The vertical singlet–triplet gap of HBCl⁻, by partitioning

HBCl⁻ lies in the yz plane, with z pointing from B to Cl and H on the +y side. It has B–H = 1.27 Å, B–Cl = 1.96 Å and ∠HBCl = 97°. Ĥ is the Coulomb Hamiltonian of 12 electrons (12 more are frozen) in 9 orbitals: 6a′² 7a′² 8a′² 2a″² 9a′² 10a′² of Hartree–Fock (RHF) in aug-cc-pVDZ, and the 3 virtual combinations closest to the STO-3G space. Its rounded integrals define a finite-basis problem, not the continuum one. Energies are in mEh, with totals counted from E(RHF) = −484.723 Eh. The Fock levels are 6a′ −862 (92% on Cl), 7a′ −432 (42% on B), 8a′ −284 (68% on Cl), 2a″ −254 (96% on Cl), 9a′ −234 (75% on Cl), 10a′ −64 (83% on B), 3a″ 421 (96% on B), 11a′ 577 (77% on B) and 12a′ 814 (58% on B). Percentages are uncertified weights of orbitals on atoms and, below, of vectors in excitations i → a of the RHF determinant (only the largest are listed). The active orbitals are then relaxed to minimize the mean energy of the two states below (CASSCF), and keep their names.

Bound G = E(triplet) − E(singlet) between the lowest states of each spin in these orbitals (labels in Cs), from growing sets of perturbatively selected configurations. Bounds are rounded outwards. Widths are taken from the printed bounds; other table entries, intermediate steps and diagnostics use unrounded values.

As an exception, the bounds on G come from the printed bounds on the two energies. The Ritz bound U is rounded up.

Each set starts from the heaviest configuration in its spin's lowest state, as found by an untimed diagonalization. The kept configurations give a Ritz bound U, with residual r. Replacing Ĥ's block among the others by anything smaller gives a lower bound, as a small Schur complement. Two choices are a flat floor q, and a scaled diagonal U + κ(D − U), with D each configuration's mean energy. The best q and κ are found from that whole block, and proved by Cholesky factorizations. For small r, the scaled bound is usually about U − e₂/κ, where e₂ = Σr²/(D − U) is the second-order correction.

The singlet (1316 ¹A′ states) starts from RHF's occupations. Its largest second-order terms are 10.1 (10a′² → 3a″²), 2.97 (7a′² → 12a′²) and 2.93 (7a′ 10a′ → 3a″²). With a residual norm of 225.46 and q = 150, the flat bound is 76.25 − √(73.75² + 225.46²) ≈ −161.0.
kept | ms | U | ‖r‖ | q | flat bound | e₂ | κ | scaled bound | state that limits κ
1 | 660 | 2.5 | 225 | 150 | −161.0 | 47.6 | 0.47 | −78.2 | 59% 10a′² → 3a″²
7 | 720 | −14.3 | 203 | 261 | −122.4 | 27.7 | 0.50 | −66.3 | 52% 2a″ → 3a″
24 | 740 | −32.4 | 133 | 274 | −87.2 | 11.3 | 0.53 | −53.8 | 45% 2a″ → 3a″
88 | 650 | −43.0 | 57.4 | 349 | −53.8 | 1.59 | 0.59 | −46.0 | 6.9% 2a″² 9a′ → 3a″² 11a′
245 | 800 | −44.45 | 26.3 | 789 | −45.37 | 0.264 | 0.60 | −44.92 | 12% 7a′ 2a″² 9a′ → 3a″² 12a′²
592 | 1300 | −44.711 | 9.62 | 817 | −44.836 | 0.0280 | 0.64 | −44.759 | 8.3% 7a′ 2a″² 9a′ 10a′ → 3a″² 11a′ 12a′²
With 245 kept, the scaled bound is 0.18 under the uncertified −44.741, and the flat one 0.63. Plain U − e₂ is no bound: with 7 kept it gives −42.0, above that −44.741.

The triplet (1722 ³A″ states) starts from 10a′ → 3a″. Its largest second-order terms are 2.96 (7a′² 10a′ → 3a″ 12a′²), 2.86 (8a′ → 3a″) and 2.52 (7a′ → 3a″). With a residual norm of 219.16 and q = 200, the flat bound is 108.92 − √(91.08² + 219.16²) ≈ −128.5.
kept | ms | U | ‖r‖ | q | flat bound | e₂ | κ | scaled bound | state that limits κ
1 | 1600 | 17.9 | 219 | 200 | −128.5 | 41.4 | 0.47 | −56.6 | 57% 9a′ → 3a″
8 | 1500 | 7.8 | 198 | 323 | −88.8 | 27.1 | 0.51 | −42.3 | 52% 2a″ 10a′ → 3a″²
30 | 1500 | −6.8 | 144 | 374 | −58.0 | 14.1 | 0.54 | −32.9 | 18% 2a″ 9a′ → 3a″²
106 | 1400 | −18.9 | 75.7 | 401 | −35.5 | 3.41 | 0.56 | −25.6 | 17% 2a″ 9a′ → 3a″²
305 | 1500 | −22.06 | 30.1 | 421 | −24.47 | 0.369 | 0.60 | −22.71 | 9.0% 2a″ 9a′ → 3a″²
777 | 2800 | −22.427 | 9.99 | 917 | −22.548 | 0.0303 | 0.65 | −22.478 | 5.9% 6a′ 7a′ 2a″ 9a′ → 3a″² 11a′ 12a′
With 305 kept, the scaled bound is 0.25 under the uncertified −22.460, and the flat one 2.0. Plain U − e₂ is no bound: with 8 kept it gives −19.3, above that −22.460. Ignoring the signs outside the kept 305, as Gershgorin's discs do, would cut κ from 0.60 to −0.43.

Factorizations show that no other symmetry of either spin in this space falls below its bound. Row by row, with the better lower bound, G lies in [−59.1, 96.1], [−28.0, 74.1], [−0.5, 47.0], [17.4, 27.1], [21.74, 22.86] and [22.233, 22.332]. The last is [0.6049, 0.6077] eV, with a width of 0.44% of the uncertified |G| = 22.28 mEh. In this space the singlet is lower, as row 4 is the first to show.

Varying ∠HBCl, with new orbitals and about 45% kept:
∠HBCl | singlet | energy | triplet | energy | G
90° | ¹A′, 93% RHF's occupations | [−42.152, −42.097] | ³A″, 95% 10a′ → 3a″ | [−14.913, −14.856] | [27.184, 27.296]
97° | ¹A′, 93% RHF's occupations | [−44.759, −44.711] | ³A″, 95% 10a′ → 3a″ | [−22.478, −22.427] | [22.233, 22.332]
110° | ¹A′, 92% RHF's occupations | [−41.725, −41.687] | ³A″, 96% 10a′ → 3a″ | [−29.662, −29.621] | [12.025, 12.104]
130° | ¹A′, 90% RHF's occupations | [−21.710, −21.669] | ³A″, 96% 10a′ → 3a″ | [−27.131, −27.095] | [−5.462, −5.385]
150° | ¹A′, 85% RHF's occupations | [11.117, 11.159] | ³A″, 96% 10a′ → 3a″ | [−12.308, −12.273] | [−23.467, −23.390]
170° | ¹A′, 66% RHF's occupations | [46.907, 46.932] | ³A″, 94% 10a′ → 3a″ | [8.565, 8.589] | [−38.367, −38.318]

So G falls at each step from 90° to 170°, and it has opposite signs at 110° and 130°.